Nucleation of superconductivity at a surface in a reversing magnetic field

The linearized Ginzburg–Landau operator H = −∂²/∂x² + (−i∂/∂y − A(x))² + V(x) acts in the continuum half-plane, with ∂ψ/∂x = ½ψ at x = 0. The field B = A′ is 0 for 0 < x < 0.5, −0.5 for 0.5 < x < 1 and 1 for x > 1, and A(0) = 0. V is 0.5 for 0 < x < 0.5 and −0.5 for 0.5 < x < 1, and otherwise 0. Enclose E, the bottom of the spectrum.

Bounds are rounded outwards (lower ones down, upper ones up), and the least values of G and the parabolas' minima are rounded down. Gaps come from the printed numbers.

Here A = 0, −½x + 0.25 and x − 1.25 in turn. For ψ = e^(iky)f(x), the potential for f is (A − k)² + V, with lowest level E(k).

From above, take f = 21 + 8x − 4x² on 0 < x < 3.5, and 0 elsewhere.
x | ∫f² | ∫f′² | ∫Af² | ∫A²f²
0 to 0.5 | 3859/15 | 56/3 | 0 | 0
0.5 to 1 | 4564/15 | 8/3 | −9251/240 | 21701/3360
1 to 3.5 | 2500/3 | 1000/3 | 10625/24 | 158125/336
The best k is ⟨A⟩ ≈ 0.28975, with energy 0.2543 + 0.3420 − 0.0840 + 0.1412 (the last from V and the boundary), so E ≤ 0.654.

At k = 0.2, for any continuous F, expanding ∫(f′ + Ff)² ≥ 0 bounds E(k) by the least of G = F′ − F² + (A − 0.2)² + V.
x | F | G | least
0 to 0.25 | −0.5 + 0.2x | 0.49 + 0.2x − 0.04x² | 0.490
0.25 to 0.5 | −0.49 + 0.16x | 0.4599 + 0.1568x − 0.0256x² | 0.497
0.5 to 0.75 | −0.97 + 1.12x | −0.3184 + 2.1228x − 1.0044x² | 0.491
0.75 to 1 | −0.82 + 0.92x | −0.2499 + 1.4588x − 0.5964x² | 0.508
1 to 1.25 | −0.42 + 0.52x | 2.4461 − 2.4632x + 0.7296x² | 0.507
1.25 to 1.5 | −0.57 + 0.64x | 2.4176 − 2.1704x + 0.5904x² | 0.490
1.5 to 1.75 | −0.75 + 0.76x | 2.3 − 1.76x + 0.4224x² | 0.513
1.75 to 2 | −0.82 + 0.8x | 2.2301 − 1.588x + 0.36x² | 0.494
2 to 2.25 | −0.9 + 0.84x | 2.1325 − 1.388x + 0.2944x² | 0.499
2.25 to 2.5 | −0.9 + 0.84x | 2.1325 − 1.388x + 0.2944x² | 0.496
above 2.5 | −1.05 + 0.9x | 1.9 − 1.01x + 0.19x² | 0.557
The boundary term has the right sign, as F(0) = −0.5 ≥ −0.5, so E(0.2) ≥ 0.490, against an uncertified estimate of 0.558.

Outside −2.75 ≤ k ≤ 2.5, |A − k| ≥ 2.5 for 0 ≤ x ≤ 1. Any zero of A − k then has 2.5 magnetic lengths of uniform field on each side. Cut out with Neumann ends, that oscillator starts above 0.98|B|, and the potential is higher everywhere else, so E(k) ≥ 0.98. In between, E(k) − k² is a minimum of functions linear in k, so it's concave and lies above its chords. Fine step potentials bound E(k) at each node:
k | E(k) ≥ | parabola below E back to the last node (rounded) | its minimum
−2.75 | 8.205 | – | –
−0.5 | 0.906 | k² + 0.0060k + 0.6590 | 0.906 at −0.5
0.1 | 0.559 | k² − 0.1783k + 0.5668 | 0.558 at 0.09
0.19 | 0.557 | k² − 0.3122k + 0.5802 | 0.555 at 0.156
0.4 | 0.593 | k² − 0.4186k + 0.6004 | 0.556 at 0.21
1 | 0.859 | k² − 0.9567k + 0.8157 | 0.586 at 0.48
1.7 | 0.990 | k² − 2.5129k + 2.3719 | 0.793 at 1.26
2.5 | 0.999 | k² − 4.1888k + 5.2209 | 0.834 at 2.09
The weakest stretch, 0.1 to 0.19, gives E ≥ 0.555.

Finite elements at k = 0.162 give E ≤ 0.556680. Adding nodes where the bound is weakest, with each E(k) bounded to five places:
nodes | weakest k | lower | gap/max abs(B) | seconds
2 | 0.56 | −2.8 | 3.4 | 0.5
4 | 1.70 | 0.36 | 0.20 | 0.8
7 | 0.02 | 0.5524 | 0.0043 | 1
10 | 0.17 | 0.556615 | 6.5e-5 | 2
With 10 nodes, the parabolas stay above the unrounded upper bound outside [0.15, 0.19], so any minimizing k lies there.

At k = 0.162, ⟨x⟩ ≈ 1.12, ⟨(A − k)²⟩ ≈ 0.169 and E″ ≈ 1.4, and the regions hold 0.2001, 0.2723 and 0.5276 of the state (uncertified). The band dips at least 0.443 below the bulk Landau level 1.